The hyperfine ground state of an organic radical with 16 nuclei

A spin 1/2, S₁, has H = Σ A S₁·I (model values, MHz) with 1 × ¹H (I = 1/2, A = 60), 3 × ²H (I = 1, A = 30), 3 × ¹³C (I = 1/2, A = 24), 1 × ¹⁹F (I = 1/2, A = 5), 6 × ¹⁹F (I = 1/2, A = 4) and 2 × ¹³C (I = 1/2, A = −1). Bound the lowest energy E₀.

Bounds are rounded outwards (lower ones down, upper ones up), term by term in the sums for δ. Errors come from the printed bounds.

E₀ is at least the sum of the minima of H's parts, and for spins a ≤ b a dot product lies between −a(b+1) and ab. Nucleus by nucleus, E₀ ≥ −60×(1/2)×(1/2 + 1) − 3×30×(1/2)×(1 + 1) − 3×24×(1/2)×(1/2 + 1) − 5×(1/2)×(1/2 + 1) − 6×4×(1/2)×(1/2 + 1) − 2×1×(1/2)×(1/2) = −211.25.

Call the groups' total spins S₂ to S₇. A star of bonds has no sign problem, so by Perron–Frobenius the ground state has each at its largest size, K = 1/2 for S₂, 3×1 = 3 for S₃, 3×1/2 = 3/2 for S₄, 1/2 for S₅, 6×1/2 = 3 for S₆ and 2×1/2 = 1 for S₇. Lieb–Mattis gives its total spin, S = |1/2 + 3 + 3/2 + 1/2 + 3 − 1 − 1/2| = 7. The collinear state gives E₀ ≤ −(1/2)×(60×1/2 + 30×3 + 24×3/2 + 5×1/2 + 4×3 + 1×1) = −85.75, and group by group E₀ ≥ −60×(1/2)×(1/2 + 1) − 30×(1/2)×(3 + 1) − 24×(1/2)×(3/2 + 1) − 5×(1/2)×(1/2 + 1) − 4×(1/2)×(3 + 1) − 1×(1/2)×1 = −147.25.

Slice the couplings into nested layers, each with one coupling to a sum of spins S(…):
  30 S₁·S₂ ≥ −30×(1/2)×(1/2 + 1) = −22.5
  6 S₁·S(2,3) ≥ −6×(1/2)×(7/2 + 1) = −13.5
  19 S₁·S(2,3,4) ≥ −19×(1/2)×(5 + 1) = −57
  S₁·S(2,3,4,5) ≥ −1×(1/2)×(11/2 + 1) = −3.25
  4 S₁·S(2…6) ≥ −4×(1/2)×(17/2 + 1) = −19
  −S₁·S₇ ≥ −1×(1/2)×1 = −0.5
So E₀ ≥ −115.75.

The negative couplings give at least −0.5, and the positive ones can be treated better. For spin 1/2 and A > 0 the ground state has every group up and the central spin down, mixed with single flip-flops. Its energy is −ΣAK/2 − δ, where the secular equation reads δ = Σ A²K/(2ΣAK + 2δ − A). Here 2ΣAK = 341 and A²K = 60²×1/2 = 1800, 30²×3 = 2700, 24²×3/2 = 864, 5²×1/2 = 12.5, 4²×3 = 48. The right side falls with δ, so upper and lower bounds alternate, starting from half the largest A:
  δ ≤ 30 gives δ ≥ 1800/341 + 2700/371 + 864/377 + 12.5/396 + 48/397 ≥ 5.27 + 7.27 + 2.29 + 0.03 + 0.12 = 14.98
  δ ≥ 14.98 gives δ ≤ 1800/310.96 + 2700/340.96 + 864/346.96 + 12.5/365.96 + 48/366.96 ≤ 5.79 + 7.92 + 2.5 + 0.04 + 0.14 = 16.39
  δ ≤ 16.39 gives δ ≥ 1800/313.78 + 2700/343.78 + 864/349.78 + 12.5/368.78 + 48/369.78 ≥ 5.736 + 7.853 + 2.47 + 0.033 + 0.129 = 16.221
  δ ≥ 16.221 gives δ ≤ 1800/313.442 + 2700/343.442 + 864/349.442 + 12.5/368.442 + 48/369.442 ≤ 5.743 + 7.862 + 2.473 + 0.034 + 0.13 = 16.242
So E₀ ≥ −0.5 − (341/4 + 16.242) = −101.992.

From above, couple spins of sizes a and b to c (a ⊗ b → c), step by step. In a coupled state Sᵢ acts as gᵢS(X) (projection theorem), with g = 1 at first. Joining X to Y adds the energy G times the product S(X)·S(Y), where G = Σ A gᵢgⱼ over the bonds between them:
  Align S(2,3,4) to 5: g = 1/10 for spin 1/2, 3/10 for spin 3/2 and 3/5 for spin 3.
  Align S(5,6) to 7/2: g = 1/7 for spin 1/2 and 6/7 for spin 3.
  S₁ with S(2,3,4), 1/2 ⊗ 5 → 9/2: product (24.75 − 0.75 − 30)/2 = −3, G = 60×(1/10) + 30×(3/5) + 24×(3/10) = 31.2, energy −93.6; g scales by (0.75 − 3)/24.75 = −1/11 and 12/11.
  S(1,2,3,4) with S(5,6), 9/2 ⊗ 7/2 → 8: product (72 − 24.75 − 15.75)/2 = 15.75, G = 5×(−1/11)×(1/7) + 4×(−1/11)×(6/7) = −29/77, energy −261/44; g scales by (24.75 + 15.75)/72 = 9/16 and 7/16.
  S(1…6) with S₇, 8 ⊗ 1 → 7: product (56 − 72 − 2)/2 = −9, G = −1×(−9/176) = 9/176, energy −81/176.
So E₀ ≤ −93.6 − 261/44 − 81/176 < −99.992, with S = 7.

Diagonalizing 62 states certifies −101.956 ≤ E₀ ≤ −101.955 MHz. Measured from the upper end, and relative to the 16.205 that it gains below the collinear state, the errors are 674% for nuclei, 280% for groups, 85% for layers, 0.23% for δ and 12% for the coupled state. At total Sᶻ = 7, ⟨Sᶻ⟩ ≈ −0.404 for S₁, 0.458 for S₂, 2.905 for S₃, 1.461 for S₄, 0.493 for S₅, 2.962 for S₆ and −0.874 for S₇, which add up to it apart from rounding.